Three charges in a plane: a lower bound from the local energy, built term by term

Particles 1, 2 and 3 move in the xy plane with masses 1, 1 and 0.25 and charges −1, −2 and 4, and their centre of mass is at rest. The distances of 1 and 2 from 3 are a and b, and from each other u. Throughout, ∇² stands for Σ∇ᵢ²/mᵢ and ∇f·∇g for Σ∇ᵢf·∇ᵢg/mᵢ, summed over the moving particles. E is the ground-state energy. In units with ħ = 1, in which the Coulomb energy of unit charges at unit distance is 1,
  H = −∇²/2 + V, with V = −4/a − 8/b + 2/u.
A large variational calculation gives E ≈ −29.3005 (computed), and the continuum starts at −25.6. The task is to prove a lower bound without a basis set.

The configurations are |a − b| ≤ u ≤ a + b. The cosines of the triangle's angles at 1, 2 and 3 are c₁ = (a² + u² − b²)/(2au), c₂ = (b² + u² − a²)/(2bu) and c = (a² + b² − u²)/(2ab). The lowest state is unique and has no nodes, so it is a function of a, b and u. With Δ = ∇²,
  |∇a|² = 5, |∇b|² = 5, |∇u|² = 2, ∇a·∇b = 4c, ∇a·∇u = c₁, ∇b·∇u = c₂, Δa = 5/a, Δb = 5/b, Δu = 2/u.

The local energy of φ = exp(−S) is
  W = Hφ/φ = V + ΔS/2 − |∇S|²/2.
For any state ψ of this form, integration by parts gives ⟨ψ|H − W|ψ⟩ = ∫|∇ψ − ψ∇φ/φ|²/2 ≥ 0, so E ≥ inf W (Barta's inequality). Here S must be finite inside the region. It may have cusps, but no kink across a surface, which would add a delta function to W. W is concave in the coefficients of S, so optimizing them is a convex problem with one constraint for each configuration, and only a few constraints are active. Adding a multiple of f to S changes W at the rate Δf/2 − ∇S·∇f. It can raise the best bound by at most its coefficient times the sum of these rates, weighted by the active constraints' Lagrange multipliers. Limits are for ε → 0⁺. Where W diverges, the constraint is that its leading coefficient is not negative, and the rates are those of that coefficient. The rates use the printed coefficients. Multipliers and optimized values are only computed. The multipliers add up to 1, apart from those where W diverges, and negligible ones are left out. “Proved” means that W ≥ the bound, with its denominators cleared, was verified rigorously for all configurations by Bernstein subdivision. Proved bounds are rounded down, and the gaps and their percentages come from the bounds and E as printed.

Start with S = αa + βb + γu, for which
  W = (5α − 8)/(2a) + (5β − 16)/(2b) + (γ + 2)/u − 5α²/2 − 5β²/2 − γ² − 4αβc − αγc₁ − βγc₂.
With γ = 0, β = 3.2 and α = 1.6, E ≥ −53 is proved, which leaves a gap of 24 to the computed E.
At the optimum, the active constraints are:
  (1) a = 0.5, b = 1/ε + 0.5, u = 1/ε (particle 2 far away, in line on the same side of 3): W → −5α²/2 − 4αβ + αγ − 5β²/2 − βγ − γ² + 5α − 8, multiplier 0.5
  (2) a = 1/ε + 0.5, b = 0.5, u = 1/ε (particle 1 far away, in line on the same side of 3): W → −5α²/2 − 4αβ − αγ − 5β²/2 + βγ − γ² + 5β − 16, multiplier 0.5
  (3) a = 0.5 + ε, b = ε, u = 0.5 (particle 2 at 3, in line on the same side of 3): εW → 5β/2 − 8, multiplier 8
  (4) a = ε, b = 0.5 + ε, u = 0.5 (particle 1 at 3, in line on the same side of 3): εW → 5α/2 − 4, multiplier 7.3
Constraint (1) lies on a = ℓ, b = 1/ε + ℓ, u = 1/ε for some ℓ, where
  W → (5α − 8)/(2ℓ) − 5(α + 0.8β − 0.2γ)²/2 − 9(β + γ)²/10.

Each new term comes from a scan of simple ones, with constants sized from the variational wave function. Every candidate in turn is added, with all the coefficients roughly optimized, and one is picked by how much of the gap it closes, with a penalty for a long Δf. The other candidates shown are sampled afterwards, favouring those that gain, but leaving out any that beat it or nearly tie. Pairs of the candidates shown are tried too, though some may be skipped. A pair is kept only if it looks clearly better than those tried that include the term picked and have no tiny coefficient. The search also tries dropping a term that it added earlier, or changing any constant in it. These tries are reported only when they are adopted.

Round 1. About 190 candidates are tried for a term δf, including these:
  f = ab/(a + b), Δf = (5a⁴ + 3a³b + 3ab³ − 8abu² + 5b⁴)/(ab(a + b)³).
  f = ln(3 + a + u), Δf = 5/(a(3 + a + u)) + 2/(u(3 + a + u)) − (7 + 2c₁)/(3 + a + u)².
  f = ln(0.05 + (u − a)²), Δf = −10(u − a)/(a(0.05 + (u − a)²)) + 4(u − a)/(u(0.05 + (u − a)²)) + 2(7 − 2c₁)/(0.05 + (u − a)²) + 4(2c₁ − 7)(u − a)²/(0.05 + (u − a)²)².
One more from the sample is left out, because its weighted sum of rates is unreliable.
With all the coefficients optimized again:
  f | rates at (1), (2), (3), (4) | weighted sum | best δ | bound
  ab/(a + b) | −16, −17, 2.5, 2.5 | 22 | 0.18 | −48.9
  ln(3 + a + u) | 0, 0, 0, 0.71 | 5.2 | no gain (meaning under about 1% of what is left to gain)
  ln(0.05 + (u − a)²) | 0, −86, 0, −8.3 | −100 | no gain
Keep ab/(a + b), so that S = αa + βb + γu + δab/(a + b).
With δ = 0.2, γ = 0.4, β = 3.01 and α = 1.41, E ≥ −49.3 is proved, which leaves a gap of 20.
At the optimum, the active constraints are:
  (1) a = 1/ε, b = 1/ε² + 1/ε, u = 1/ε² (both far away, in line on the same side of 3): W → −5α²/2 − 4αβ + αγ − 5αδ − 5β²/2 − βγ − 4βδ − γ² + γδ − 5δ²/2, multiplier 1
  (2) a = ε, b = 0.13ε, u = 1.13ε (both at 3, in line on opposite sides of 3): the coefficient of 1/ε in W, multiplier 1
  (3) a = 0.143ε, b = ε, u = 1.143ε (both at 3, in line on opposite sides of 3): the coefficient of 1/ε in W, multiplier 0.99

Round 2. About 190 candidates are tried for a term ηf, including these:
  f = bu/(a + b + u), Δf = −(a⁴ − 2a²b² + 2a²bu − 2a²u² − 2ab³ − 5au³ − b⁴ + 2b³u + 8bu³ − 4u⁴)/(abu(a + b + u)²).
  f = ln(0.3 + a + b), Δf = 5/(a(0.3 + a + b)) + 5/(b(0.3 + a + b)) − 2(5 + 4c)/(0.3 + a + b)².
  f = 1/(0.5 + a + b + u), Δf = −5/(a(0.5 + a + b + u)²) − 5/(b(0.5 + a + b + u)²) − 2/(u(0.5 + a + b + u)²) + 4(6 + 4c + c₁ + c₂)/(0.5 + a + b + u)³.
  f = au/(5 + a + b + u), Δf = 2a/(u(5 + a + b + u)) + 5u/(a(5 + a + b + u)) + 2c₁/(5 + a + b + u) − 2a(3 + c₁ + c₂)/(5 + a + b + u)² − 5au/(b(5 + a + b + u)²) − u(15 + 8c + 2c₁)/(5 + a + b + u)² + 4au(6 + 4c + c₁ + c₂)/(5 + a + b + u)³.
With all the coefficients optimized again:
  f | rates at (1), (2), (3) | weighted sum | best η | bound
  bu/(a + b + u) | −1.1, 9.0, −2.9 | 5.0 | 0.22 | −48.2
  ln(0.3 + a + b) | 0, 72, 67 | 140 | 0.25 | −42.2
  1/(0.5 + a + b + u) | 0, −90, −83 | −170 | −0.30 | −41.4
  au/(5 + a + b + u) | −9.8, 0, 0 | −9.8 | −0.16 | −48.6
Keep 1/(0.5 + a + b + u), so that S = αa + βb + γu + δab/(a + b) + η/(0.5 + a + b + u).
With η = −0.3, δ = 1.1, γ = 1, β = 2.3 and α = 0.8, E ≥ −41.9 is proved, which leaves a gap of 13.
At the optimum, the active constraints are:
  (1) a = 0.08, b = 0.38, u = 0.3 (in line on the same side of 3): multiplier 0.37
  (2) a = 0.364, b = 0.064, u = 0.3 (in line on the same side of 3): multiplier 0.36
  (3) a = 1/ε, b = 1/ε² + 1/ε, u = 1/ε² (both far away, in line on the same side of 3): W → −5α²/2 − 4αβ + αγ − 5αδ − 5β²/2 − βγ − 4βδ − γ² + γδ − 5δ²/2, multiplier 0.19
  (4) a = 0.088, b = 0.065, u = 0.153 (in line on opposite sides of 3): multiplier 0.08

Round 3. About 190 candidates are tried for a term ζf, including these:
  f = (u − a)²/(0.5 + a + u)², Δf = −10(u − a)/(a(0.5 + a + u)²) + 4(u − a)/(u(0.5 + a + u)²) + 2(7 − 2c₁)/(0.5 + a + u)² − 10(u − a)²/(a(0.5 + a + u)³) − 4(u − a)²/(u(0.5 + a + u)³) + 24(u − a)/(0.5 + a + u)³ + 6(7 + 2c₁)(u − a)²/(0.5 + a + u)⁴.
  f = (a − b)²/(1 + a + b)², Δf = 10(a − b)/(a(1 + a + b)²) − 10(a − b)/(b(1 + a + b)²) + 4(5 − 4c)/(1 + a + b)² − 10(a − b)²/(a(1 + a + b)³) − 10(a − b)²/(b(1 + a + b)³) + 12(5 + 4c)(a − b)²/(1 + a + b)⁴.
  f = (a − b)²/(0.2 + u), Δf = 10(a − b)/(a(0.2 + u)) − 10(a − b)/(b(0.2 + u)) + 4(5 − 4c)/(0.2 + u) − 2(a − b)²/(u(0.2 + u)²) + 4(a − b)(c₂ − c₁)/(0.2 + u)² + 4(a − b)²/(0.2 + u)³.
  f = u²/(a + b), Δf = 8/(a + b) − 5u²/(a(a + b)²) − 5u²/(b(a + b)²) − 4u(c₁ + c₂)/(a + b)² + 4u²(5 + 4c)/(a + b)³.
  f = (a − b)/(2 + u), Δf = 5/(a(2 + u)) − 5/(b(2 + u)) − 2(a − b)/(u(2 + u)²) + 2(c₂ − c₁)/(2 + u)² + 4(a − b)/(2 + u)³.
  f = bu/(0.5 + a + b + u).
  f = ln(0.1 + (b − u)²), Δf = 10(b − u)/(b(0.1 + (b − u)²)) − 4(b − u)/(u(0.1 + (b − u)²)) + 2(7 − 2c₂)/(0.1 + (b − u)²) + 4(2c₂ − 7)(b − u)²/(0.1 + (b − u)²)².
With all the coefficients optimized again:
  f | rates at (1), (2), (3), (4) | weighted sum | best ζ | bound
  (u − a)²/(0.5 + a + u)² | 7.1, 1.8, 0, 2.9 | 3.5 | 0.20 | −41.1
  (a − b)²/(1 + a + b)² | −5.8, −7.8, 0, 14 | −3.8 | −0.42 | −40.0
  (a − b)²/(0.2 + u) | −33, −39, −2.4, 52 | −23 | −0.33 | −35.7
  u²/(a + b) | 21, 26, 33, −61 | 19 | 0.24 | −38.6
  (a − b)/(2 + u) | 12.4, −14.6, 0, 2.30 | −0.48 | no gain
  bu/(0.5 + a + b + u) | −3.7, 2.6, −1.2, 4.7 | −0.29 | no gain
  ln(0.1 + (b − u)²) | 20, −34, 0, −6.3 | −5.3 | no gain
Keep (a − b)²/(0.2 + u), so that S = αa + βb + γu + δab/(a + b) + η/(0.5 + a + b + u) + ζ(a − b)²/(0.2 + u).
With ζ = −0.33, η = −0.17, δ = −0.09, γ = 0.9, β = 2.76 and α = 1.17, E ≥ −35.9 is proved, which leaves a gap of 6.6.
At the optimum, the active constraints are:
  (1) a = 0.218, b = 0.108, u = 0.212 (72° apart as seen from 3): multiplier 0.61
  (2) a = 1/ε, b = 1.2/ε, u = 0.2/ε (both far away, in line on the same side of 3): multiplier 0.3
  (3) a = 0.04, b = 0.27, u = 0.23 (in line on the same side of 3): multiplier 0.09
  (4) a = 0.25 + ε, b = ε, u = 0.25 (particle 2 at 3, in line on the same side of 3): εW → 5β/2 + 5δ/2 − 25ζ/9 − 5η/2 − 8, multiplier 1.1

Round 4. The term ab/(a + b) now adds little, as the others alone can reach −35.8.
Drop it, so that S = αa + βb + γu + η/(0.5 + a + b + u) + ζ(a − b)²/(0.2 + u).
With ζ = −0.3, η = −0.17, γ = 0.9, β = 2.72 and α = 1.15, E ≥ −36 is proved, which leaves a gap of 6.7.
At the optimum, the active constraints are:
  (1) a = 0.218, b = 0.086, u = 0.212 (75° apart as seen from 3): multiplier 0.58
  (2) a = 1/ε, b = 2/ε, u = 1/ε (both far away, in line on the same side of 3): W → −5α²/2 − 4αβ + αγ + αζ − 5β²/2 − βγ − βζ − γ² − 2γζ − ζ², multiplier 0.3
  (3) a = 0.05, b = 0.29, u = 0.24 (in line on the same side of 3): multiplier 0.12

Round 5. About 190 candidates are tried for a term δf, including these:
  f = au/(3 + a + u), Δf = 2a/(u(3 + a + u)) + 5u/(a(3 + a + u)) + 2c₁/(3 + a + u) − 2a(3 + c₁)/(3 + a + u)² − u(15 + 2c₁)/(3 + a + u)² + 2au(7 + 2c₁)/(3 + a + u)³.
  f = au/(1 + a + u), Δf = 2a/(u(1 + a + u)) + 5u/(a(1 + a + u)) + 2c₁/(1 + a + u) − 2a(3 + c₁)/(1 + a + u)² − u(15 + 2c₁)/(1 + a + u)² + 2au(7 + 2c₁)/(1 + a + u)³.
  f = u²/(0.2 + u), Δf = 8/(0.2 + u) − 10u/(0.2 + u)² + 4u²/(0.2 + u)³.
  f = ln(0.2 + a² + b²), Δf = 100(2 + a² + b² + 4u²)/(1 + 5a² + 5b²)².
With all the coefficients optimized again:
  f | rates at (1), (2), (3) | weighted sum | best δ | bound
  au/(3 + a + u) | 0.27, −4.7, 2.0 | −1.0 | no gain
  au/(1 + a + u) | 0.20, −4.7, 4.6 | −0.74 | no gain
  u²/(0.2 + u) | 2.0, −2.8, 1.7 | 0.52 | 3.2 | −34.2
  ln(0.2 + a² + b²) | 41, 0, 9.3 | 25 | 0.042 | −34.8
Keep u²/(0.2 + u), so that S = αa + βb + γu + η/(0.5 + a + b + u) + ζ(a − b)²/(0.2 + u) + δu²/(0.2 + u).
With δ = 3.2, ζ = −0.34, η = −0.2, γ = −2, β = 2.68 and α = 1.06, E ≥ −34.3 is proved, which leaves a gap of 5.0.
At the optimum, the active constraints are:
  (1) a = 0.263, b = 0.092, u = 0.261 (79° apart as seen from 3): multiplier 0.61
  (2) a = 1.007/ε, b = 1.2/ε, u = 0.207/ε (both far away, 4° apart as seen from 3): multiplier 0.29
  (3) a = 0.046, b = 0.343, u = 0.297 (in line on the same side of 3): multiplier 0.1
  (4) a = 1/ε, b = 1/ε + ε, u = ε (particles 1 and 2 together, both far away): εW → γ + 2, multiplier 0.46

Round 6. About 190 candidates are tried for a term κf, including these:
  f = ln(1 + a² + u²), Δf = 4(7 + a² + b² + 4u²)/(1 + a² + u²)².
  f = (a − b)²/(0.3 + a + b), Δf = 10(a − b)/(a(0.3 + a + b)) − 10(a − b)/(b(0.3 + a + b)) + 4(5 − 4c)/(0.3 + a + b) − 5(a − b)²/(a(0.3 + a + b)²) − 5(a − b)²/(b(0.3 + a + b)²) + 4(5 + 4c)(a − b)²/(0.3 + a + b)³.
  f = (u − a)²/(3 + a + u), Δf = −10(u − a)/(a(3 + a + u)) + 4(u − a)/(u(3 + a + u)) + 2(7 − 2c₁)/(3 + a + u) − 5(u − a)²/(a(3 + a + u)²) − 2(u − a)²/(u(3 + a + u)²) + 12(u − a)/(3 + a + u)² + 2(7 + 2c₁)(u − a)²/(3 + a + u)³.
  f = ln(0.3 + a² + b² + u²), Δf = 240(6 + 5a² + 5b² + 20u²)/(3 + 10a² + 10b² + 10u²)².
With all the coefficients optimized again:
  f | rates at (1), (2), (3), (4) | weighted sum | best κ | bound
  ln(1 + a² + u²) | 6.3, 0, 9.7, 0 | 4.8 | 0.23 | −33.4
  (a − b)²/(0.3 + a + b) | 8.4, −0.29, −40, 0 | 1.0 | 0.056 | −34.2
  (u − a)²/(3 + a + u) | 1.5, −7.6, −2.9, −3 | −3.0 | no gain
  ln(0.3 + a² + b² + u²) | 27, 0, 6.4, 0 | 17 | 0.10 | −33.0
Keep ln(0.3 + a² + b² + u²), so that S = αa + βb + γu + η/(0.5 + a + b + u) + ζ(a − b)²/(0.2 + u) + δu²/(0.2 + u) + κ ln(0.3 + a² + b² + u²).
With κ = 0.1, δ = 3, ζ = −0.37, η = −0.17, γ = −2, β = 2.63 and α = 1.03, E ≥ −33.1 is proved, which leaves a gap of 3.8.
At the optimum, the active constraints are:
  (1) a = 0.534, b = 0.289, u = 0.461 (60° apart as seen from 3): multiplier 0.72
  (2) a = 0.319, b = 0.059, u = 0.322 (88° apart as seen from 3): multiplier 0.24
  (3) a = 0.02, b = 0.27, u = 0.25 (in line on the same side of 3): multiplier 0.04
  (4) a = 1/ε, b = 1/ε + ε, u = ε (particles 1 and 2 together, both far away): εW → γ + 2, multiplier 0.4

Round 7. About 190 candidates are tried for a term νf, including these:
  f = ab/(0.3 + a + b)², Δf = 5a/(b(0.3 + a + b)²) + 5b/(a(0.3 + a + b)²) + 8c/(0.3 + a + b)² − 2a(15 + 8c)/(0.3 + a + b)³ − 2b(15 + 8c)/(0.3 + a + b)³ + 12ab(5 + 4c)/(0.3 + a + b)⁴.
  f = au/(3 + a + u).
  f = u²/(0.5 + u), Δf = 8/(0.5 + u) − 10u/(0.5 + u)² + 4u²/(0.5 + u)³.
  f = b²/(0.3 + b), Δf = 20/(0.3 + b) − 25b/(0.3 + b)² + 10b²/(0.3 + b)³.
With all the coefficients optimized again:
  f | rates at (1), (2), (3), (4) | weighted sum | best ν | bound
  ab/(0.3 + a + b)² | −4.3, 5.7, 66, 0 | 0.91 | 0.063 | −33.0
  au/(3 + a + u) | −0.78, 0.22, 7.8, 1 | 0.20 | no gain
  u²/(0.5 + u) | 0.12, 0.89, 2.0, 0 | 0.38 | 2.2 | −32.5
  b²/(0.3 + b) | −4.0, 18, −5.1, 0 | 1.2 | no gain
Keep u²/(0.5 + u), so that S = αa + βb + γu + η/(0.5 + a + b + u) + ζ(a − b)²/(0.2 + u) + δu²/(0.2 + u) + κ ln(0.3 + a² + b² + u²) + νu²/(0.5 + u).
With ν = 2, κ = 0.14, δ = 1, ζ = −0.376, η = −0.21, γ = −1.85, β = 2.58 and α = 1, E ≥ −32.7 is proved, which leaves a gap of 3.4.
At the optimum, the active constraints are:
  (1) a = 0.54, b = 0.31, u = 0.43 (53° apart as seen from 3): multiplier 0.44
  (2) a = 1/ε², b = 1/ε, u = 1/ε² + 1/ε (both far away, in line on opposite sides of 3): multiplier 0.18
  (3) a = 0.3, b = 0.044, u = 0.276 (53° apart as seen from 3): multiplier 0.17
  (4) a = 0.072, b = 0.523, u = 0.451 (in line on the same side of 3): multiplier 0.14
  (5) a = 0.231, b = 0.047, u = 0.2 (44° apart as seen from 3): multiplier 0.07
  (6) a = 1/ε, b = 1/ε + ε, u = ε (particles 1 and 2 together, both far away): εW → γ + 2, multiplier 0.2

Round 8. The term u²/(0.2 + u) now adds little, as the others alone can reach −32.6.
Drop it, so that S = αa + βb + γu + η/(0.5 + a + b + u) + ζ(a − b)²/(0.2 + u) + κ ln(0.3 + a² + b² + u²) + νu²/(0.5 + u).
With ν = 2.7, κ = 0.16, ζ = −0.376, η = −0.24, γ = −1.5, β = 2.56 and α = 0.98, E ≥ −32.7 is proved, which leaves a gap of 3.4.
At the optimum, the active constraints are:
  (1) a = 0.52, b = 0.32, u = 0.4 (50° apart as seen from 3): multiplier 0.433
  (2) a = 0.212, b = 0.051, u = 0.177 (41° apart as seen from 3): multiplier 0.2
  (3) a = 1/ε², b = 1/ε, u = 1/ε² + 1/ε (both far away, in line on opposite sides of 3): W → −5α²/2 + 4αβ − αγ − 17αζ − αν − 5β²/2 − βγ + 19βζ − βν − γ² + 2γζ − 2γν − 37ζ² + 2ζν − ν², multiplier 0.2
  (4) a = 0.084, b = 0.56, u = 0.476 (in line on the same side of 3): multiplier 0.16
  (5) a = 0.447, b = 0.004, u = 0.451 (in line on opposite sides of 3): multiplier 0.007

Round 9. About 180 candidates are tried for a term δf, including these:
  f = u²/(1 + a + b)², Δf = 8/(1 + a + b)² − 10u²/(a(1 + a + b)³) − 10u²/(b(1 + a + b)³) − 8u(c₁ + c₂)/(1 + a + b)³ + 12u²(5 + 4c)/(1 + a + b)⁴.
  f = u(a − b)/(3 + a + b), Δf = 2(a − b)/(u(3 + a + b)) + 2(c₁ − c₂)/(3 + a + b) + 5u/(a(3 + a + b)) − 5u/(b(3 + a + b)) − 2(a − b)(c₁ + c₂)/(3 + a + b)² − 5u(a − b)/(a(3 + a + b)²) − 5u(a − b)/(b(3 + a + b)²) + 4u(5 + 4c)(a − b)/(3 + a + b)³.
  f = ln(0.2 + a² + b²).
  f = (b − u)³/(2 + a)², Δf = 15(b − u)²/(b(2 + a)²) − 6(b − u)²/(u(2 + a)²) + 6(7 − 2c₂)(b − u)/(2 + a)² − 10(b − u)³/(a(2 + a)³) + 12(b − u)²(c₁ − 4c)/(2 + a)³ + 30(b − u)³/(2 + a)⁴.
  f = (a − b)²/(1 + a + b)².
With all the coefficients optimized again:
  f | rates at (1), (2), (3), (4), (5) | weighted sum | best δ | bound
  u²/(1 + a + b)² | 2.1, 2.2, 0, 2.4, −85 | 1.1 | 0.19 | −32.4
  u(a − b)/(3 + a + b) | 0.49, −1.1, 28, 3.1, −89 | 5.5 | 0.067 | −32.3
  ln(0.2 + a² + b²) | −25, 37, 0, −23, 55 | −6.7 | −0.15 | −32.0
  (b − u)³/(2 + a)² | −0.30, −0.42, −11, 0.20, 61 | −2.0 | −0.039 | −32.5
  (a − b)²/(1 + a + b)² | 2.0, −4.4, 0, −7.3, −320 | −3.4 | −0.23 | −32.1
Keep ln(0.2 + a² + b²), so that S = αa + βb + γu + η/(0.5 + a + b + u) + ζ(a − b)²/(0.2 + u) + κ ln(0.3 + a² + b² + u²) + νu²/(0.5 + u) + δ ln(0.2 + a² + b²).
With δ = −0.15, ν = 3, κ = 0.34, ζ = −0.36, η = −0.25, γ = −1.84, β = 2.6 and α = 1, E ≥ −32.2 is proved, which leaves a gap of 2.9.

In all, S = a + 2.6b − 1.84u − 0.25/(0.5 + a + b + u) − 0.36(a − b)²/(0.2 + u) + 0.34 ln(0.3 + a² + b² + u²) + 3u²/(0.5 + u) − 0.15 ln(0.2 + a² + b²)
gives E ≥ −32.2. The gap is 12% of the first one, and 78% of the binding energy. Optimized, all the terms give −32.0, and leaving out one that was added earlier would give:
  without 1/(0.5 + a + b + u): −52
  without (a − b)²/(0.2 + u): −52
  without ln(0.3 + a² + b² + u²): −33.3
  without u²/(0.5 + u): −34.1